Certified correlations of the spin-(½, 1) Heisenberg ladder with unequal diagonals

Each cell n ∈ ℤ has spins aₙ and bₙ of lengths ½ and 1 (ħ = 1), and

H = Σₙ [aₙ·aₙ₊₁ + bₙ·bₙ₊₁ + 2 aₙ·bₙ + 0.5 aₙ·bₙ₊₁ + 0.25 bₙ·aₙ₊₁].

Bound the mean of O = aₙ·bₙ, averaged over n, in every ground state, and then other correlations.

Bounds are rounded outwards (lower ones down, upper ones up). Widths come from the printed bounds.

The spectrum of O runs from −1 to 0.5. A matrix-product state of bond dimension χ = 48 has energy at most U = −2.8333 per cell. A ground state of H is a trial state for H + tΣₙO, so if that operator's energy is at least L(t), then t⟨O⟩ ≥ L(t) − U.

For t = −1, that operator is the sum of the translates of

K = 0.55 a₂·a₃ + 0.45 a₃·a₄ + 0.45 b₁·b₂ + 0.55 b₂·b₃ + 0.55 a₂·b₂ + 0.45 a₃·b₃ + 0.5 a₂·b₃ + 0.05 b₁·a₂ + 0.15 b₂·a₃ + 0.05 b₃·a₄.

The lowest sectors of K begin at −2.099 for total spin ½, −2.1073 for 3/2 and −1.195 for 5/2. So ⟨O⟩ ≤ (−2.108 + 2.8333)/(−1) ≤ −0.725.

Averaged over translations, any state's density matrix on the consecutive sites a₁, b₁, a₂, b₂, a₃, b₃, a₄, b₄, a₅ (written a₁…a₅) has equal marginals on its first and last seven spins. Minimizing the energy over all such matrices, at round values of t picked with hindsight from the optimization below, gives:

t | L(t) | ⟨O⟩
−2 | −2.195 | ≤ −0.319
−1 | −2.061 | ≤ −0.772
−0.5 | −2.447 | ≤ −0.772
1 | −3.839 | ≥ −1.006
2 | −4.815 | ≥ −0.991
5 | −7.785 | ≥ −0.991

With t optimized for each side, and shown rounded, the interval closes as follows. Each row rests on separate certificates, which are not printed. At infinite t, H drops out, which leaves a bound on O alone, such as an end of its spectrum. Widths are fractions of the operator's spectral range.

best cluster tried of each length, by L(0) | L(0) | best t (lower, upper) | ⟨O⟩ | width | time
a₁…b₂ | −3.37501 | ∞, −1.17 | −1 to −0.068 | 62% | 0.05 s
b₁…b₃ | −2.951 | 24, −0.625 | −1 to −0.644 | 24% | 0.09 s
b₁…a₄ | −2.937 | 16, −0.835 | −0.999 to −0.740 | 17% | 0.09 s
a₁…a₄ | −2.921 | 6.4, −0.78 | −0.997 to −0.746 | 17% | 0.1 s
a₁…b₄ | −2.921 | 6.4, −0.78 | −0.997 to −0.746 | 17% | 0.7 s
a₁…a₅ | −2.891 | 3.0, −0.72 | −0.989 to −0.788 | 13% | 5 s

Without any U, a₁…a₅ allows −1 to 0.5; with U = −1.87499 (χ = 1), −1 to 0.073; with U = −2.636 (χ = 2), −1 to −0.577; with U = −2.8 (χ = 4), −0.997 to −0.745.

The same method bounds other means. The last two columns, from the density matrix that gives L(0) and from the trial state, are uncertified.

operator | spectral range | proved on a₁…a₅ | width | at L(0) | trial state
aₙ·aₙ₊₁ | 1 | −0.320 to −0.104 | 22% | −0.218 | −0.208
bₙ·bₙ₊₁ | 3 | −1.275 to −0.959 | 11% | −1.134 | −1.068
aₙ·bₙ | 1.5 | −0.989 to −0.788 | 13% | −0.919 | −0.920
aₙ·bₙ₊₁ | 1.5 | 0.289 to 0.466 | 12% | 0.400 | 0.376
bₙ·aₙ₊₁ | 1.5 | 0.292 to 0.466 | 12% | 0.399 | 0.383
bₙ·aₙ₊₂ | 1.5 | −0.474 to −0.109 | 24% | −0.305 | −0.244
aₙ·aₙ₊₂ | 1 | 0.017 to 0.203 | 19% | 0.126 | 0.098
bₙ·bₙ₊₂ | 3 | 0.404 to 0.887 | 16% | 0.693 | 0.557
aₙ·bₙ₊₂ | 1.5 | −0.476 to −0.093 | 26% | −0.307 | −0.228

These averages over n have consequences. The spins aₙ and bₙ are entangled for at least some n, as −0.788 < −0.5, the limit for separable states. The term 0.5 aₙ·bₙ₊₁ has a positive mean energy, at least 0.144. The term 0.25 bₙ·aₙ₊₁ has a positive mean energy, at least 0.073.